Temple and Schur bounds for Fe₄ as a cubane

All 4 sites are Fe³⁺ (s = 5/2). H = Σ J Sᵢ·Sⱼ over 6 bonds (model values, cm⁻¹):
J = 55 on 2–3
J = 50 on 2–4
J = 40 on 3–4
J = 10 on 1–2, 1–4
J = 9 on 1–3
Bound E(S), the lowest energy of total spin S, and find the ground state's spin.

Bounds are rounded outwards (lower ones down, upper ones up), and the squared elements w and the terms of Schur's sum are rounded up. Errors and differences come from the printed numbers.

With S(…) summing spins, H is H₀ = 40 S₃·S₄ + 50 S₂·S(3,4) + 10 S₁·S(2,3,4) plus V = −S₁·S₃ + 5 S₂·S₃. If S(3,4) and S(2,3,4) have spins a and b, H₀ has Kambe's levels ε = −5 a(a+1) + 20 b(b+1) + 5 S(S+1) − 612.5. Piece by piece,
  −S₁·S₃ ≥ −(5/2)×(5/2) = −6.25
  5 S₂·S₃ ≥ −5×(5/2)×(5/2 + 1) = −43.75
So V ≥ −6.25 − 43.75 = −50.

By Weyl, a sector's nth level is at least its nth ε − 50; ρ is this bound for n = 2. Its first Kambe state has ⟨H⟩ = η ≥ E, where each bond of V adds J × projection factors × the dot product of the groups it joins. V's squared elements w to other states follow from 6j symbols, and only nonzero ones are listed. Temple gives E ≥ η − Σw/(ρ − η) if η < ρ. The Schur complement gives E ≥ L if L < ρ and Σ w/(ε − 50 − L) ≤ η − L.

S = 1, 15 multiplets: (a, b) = (4, 3/2) at ε = −627.5, (3, 3/2) at −587.5, (5, 5/2) at −577.5, (2, 3/2) at −557.5, …
  η = −627.5 − 1×(−21/4) + 5×(1/2)×(−25/2) = −653.5, and ρ = −637.5.
  To (3, 3/2) at −587.5: w = (−7×1 − 5×5)²×3/28 < 109.72
  To (5, 5/2) at −577.5: w < 1.426
  To (4, 5/2) at −527.5: w < 1.1667
  To (3, 5/2) at −487.5: w < 0.074075
  Temple: E ≥ −653.5 − 112.386775/16 ≥ −660.53.
  Schur: L = −658.73 works, as 109.72/21.23 + 1.426/31.23 + 1.1667/81.23 + 0.074075/121.23 ≤ 5.1682 + 0.0457 + 0.0144 + 0.0007 = 5.229 ≤ 5.23.

S = 2, 21 multiplets: (a, b) = (3, 1/2) at ε = −627.5, (4, 3/2) at −607.5, (2, 1/2) at −597.5, (3, 3/2) at −567.5, …
  η = −627.5 − 1×(4/3)×(−7/4) + 5×(1/2)×(−10) = −3901/6, between −650.167 and −650.166, and ρ = −657.5.
  To (4, 3/2) at −607.5: w < 6.667
  To (2, 1/2) at −597.5: w = (−7×1 − 3×5)²×3/16 = 90.75
  To (3, 3/2) at −567.5: w < 3.889
  To (2, 3/2) at −537.5: w = 3/2 = 1.5
  Temple fails, as η ≥ ρ.
  Schur: L = −660.08 works, as 6.667/2.58 + 90.75/12.58 + 3.889/42.58 + 1.5/72.58 ≤ 2.585 + 7.214 + 0.092 + 0.021 = 9.912 ≤ 9.913.

Diagonalization certifies −655.91283 ≤ E(1) ≤ −655.91282. Errors from that upper end, relative to η − E ≈ −653.5 + 655.91282 = 2.41282, with Schur and Ritz keeping the lowest Kambe states exactly:
  Weyl: ≥ −677.5 (895%)
  Temple: ≥ −660.53 (191%)
  1 state: ≥ −658.73 (117%), ≤ −653.5 (100%)
  2 states: ≥ −656.04 (5.3%), ≤ −655.72 (8.0%)
  3 states: ≥ −656.03 (4.9%), ≤ −655.74 (7.2%)
  5 states: ≥ −655.9212 (0.35%), ≤ −655.889 (0.99%)
  10 states: ≥ −655.91283 (<0.01%), ≤ −655.91282 (<0.01%)
Second-order perturbation theory, −653.5 − 109.72/40 − 1.426/50 − 1.1667/100 − 0.074075/140 ≈ −656.28, is too low by 15% of η − E.

For other spins Weyl gives E(3) ≥ −647.5 from (3, 1/2), E(0) ≥ −637.5 from (5, 5/2), E(4) ≥ −587.5 from (4, 3/2), and no less for the rest. That leaves S = 1 and 2 open. With every sector diagonalized, E(1) ≤ −655.91282 and any other spin has E ≥ −653.248, so 1 is lowest, by at least 2.66482 cm⁻¹.